Is there a gap in a qutrit chain with the moves 01 ↔ 10 and 12 ↔ 21?

Each site of an infinite chain has the states |0⟩, |1⟩, |2⟩, and H = Σhᵢ, where hᵢ acts on 2 consecutive sites as P₁ + P₂ + 2P₃, with orthogonal projectors on
P₁: 3|01⟩ − |10⟩
P₂: |12⟩ − 3|21⟩
P₃: the span of |11⟩, |20⟩
Bound Δ, the infimum of the positive spectrum over all finite defects and domain walls between zero-energy states.

All bounds are rounded outwards (lower ones down, upper ones up). The percentage after “at least” comes from the printed bounds, and is rounded down.

The moves conserve the counts N(1) and N(2). Up to period 3, the repeating patterns on which no term acts are 0 and 2.

Upper bounds. H maps a finite defect in such patterns only to other shapes and positions of it, and any positive level among these is at least Δ (z is the Bloch phase per step, tried at ±1). A search of hundreds of defects for low levels gave these examples:
- …222 000… cannot move. On it H = 2.
- …000 1 000… only hops, in steps of 1. On it 10H = 10 − 3z − 3z⁻¹. At z = 1 this is 2/5.

On 3 sites, h₁+h₂ splits the strings on which it acts into connected classes:
001 010 100 (and 2 more with this spectrum): [[9,−3,0], [−3,10,−3], [0,−3,1]]/10, eigenvalues 0, 7/10, 13/10
011 101 110 (and 2 more with this spectrum): [[29,−3,0], [−3,10,−3], [0,−3,21]]/10, characteristic polynomial 100x³ − 600x² + 1091x − 564, eigenvalues 0.882, 2.17, 2.95
020 (and 3 more with this spectrum): 2
111: 4

Lower bounds. Let εₘ be the least nonzero level of m consecutive terms with open ends. Terms more than 1 apart commute, so their products are ≥ 0, and ‖h‖ ≤ 2. Squaring the block and adding its translates, as Knabe did, then gives Δ ≥ (mεₘ − 2)/(m − 1). Gosset and Mozgunov's weights j(m + 1 − j) on the terms give (ε₇ − 1/6) at m = 7. A semidefinite program also finds a γ for which H² − γH splits into positive m-term pieces and positive distant products, so Δ ≥ γ.
m | largest matrix | εₘ ≥ | in the class of | Knabe | Gosset–Mozgunov | unknowns in the program | γ | seconds
2 | 3 | 7/10 | 001 | none | none | 4 | 0.399999 | 0.06
3 | 6 | 0.5757 | 0001 | none | none | – | not run | 0.02
4 | 10 | 0.5145 | 00001 | 0.0193 | 0.136 | – | not run | 0.05
5 | 20 | 0.4803 | 000001 | 0.100 | 0.212 | – | not run | 0.1
6 | 35 | 0.4594 | 0000001 | 0.151 | 0.254 | – | not run | 0.3
7 | 70 | 0.4456 | 00000001 | 0.186 | 0.278 | – | not run | 0.7

A short certificate, checked exactly, is M = {h₁,h₂} + ΣᵢΣ_P aᵢ(P) g(P) Pᵢ ≥ 0, where h = Σg(P) P:
projector | g | a₁, a₂ | g − Σa
P₁, P₂ | 1 | 3/10, 3/10 | 2/5
P₃ | 2 | 2/3, 14/15 | 2/5
The anticommutators have total weight 1 at distance 1, as in H², and farther terms commute and have products ≥ 0. So the translates of M add up to at most H² − (2/5)H, and Δ ≥ 2/5. On each class of connected states on which a term acts, M is
001 010 100 (and 2 more with this spectrum): [[27,−36,9], [−36,48,−12], [9,−12,3]]/100, eigenvalues 0 (×2), 39/50
011 101 110 (and 1 more with this spectrum): [[1721,−288,27], [−288,144,−216], [27,−216,529]]/300, eigenvalues 0.0314, 2.03, 5.92
020 (and 1 more with this spectrum): 28/15
111: 56/5
120 201 210: [[689,27,−216], [27,1561,−288], [−216,−288,144]]/300, characteristic polynomial 2250x³ − 17955x² + 31730x − 2346, eigenvalues 0.0773, 2.49, 5.41
200 (and 1 more with this spectrum): 4/3

The certificate meets the last defect's level, so Δ = 2/5 exactly. The level ε₇ exceeds Δ by at least 11%.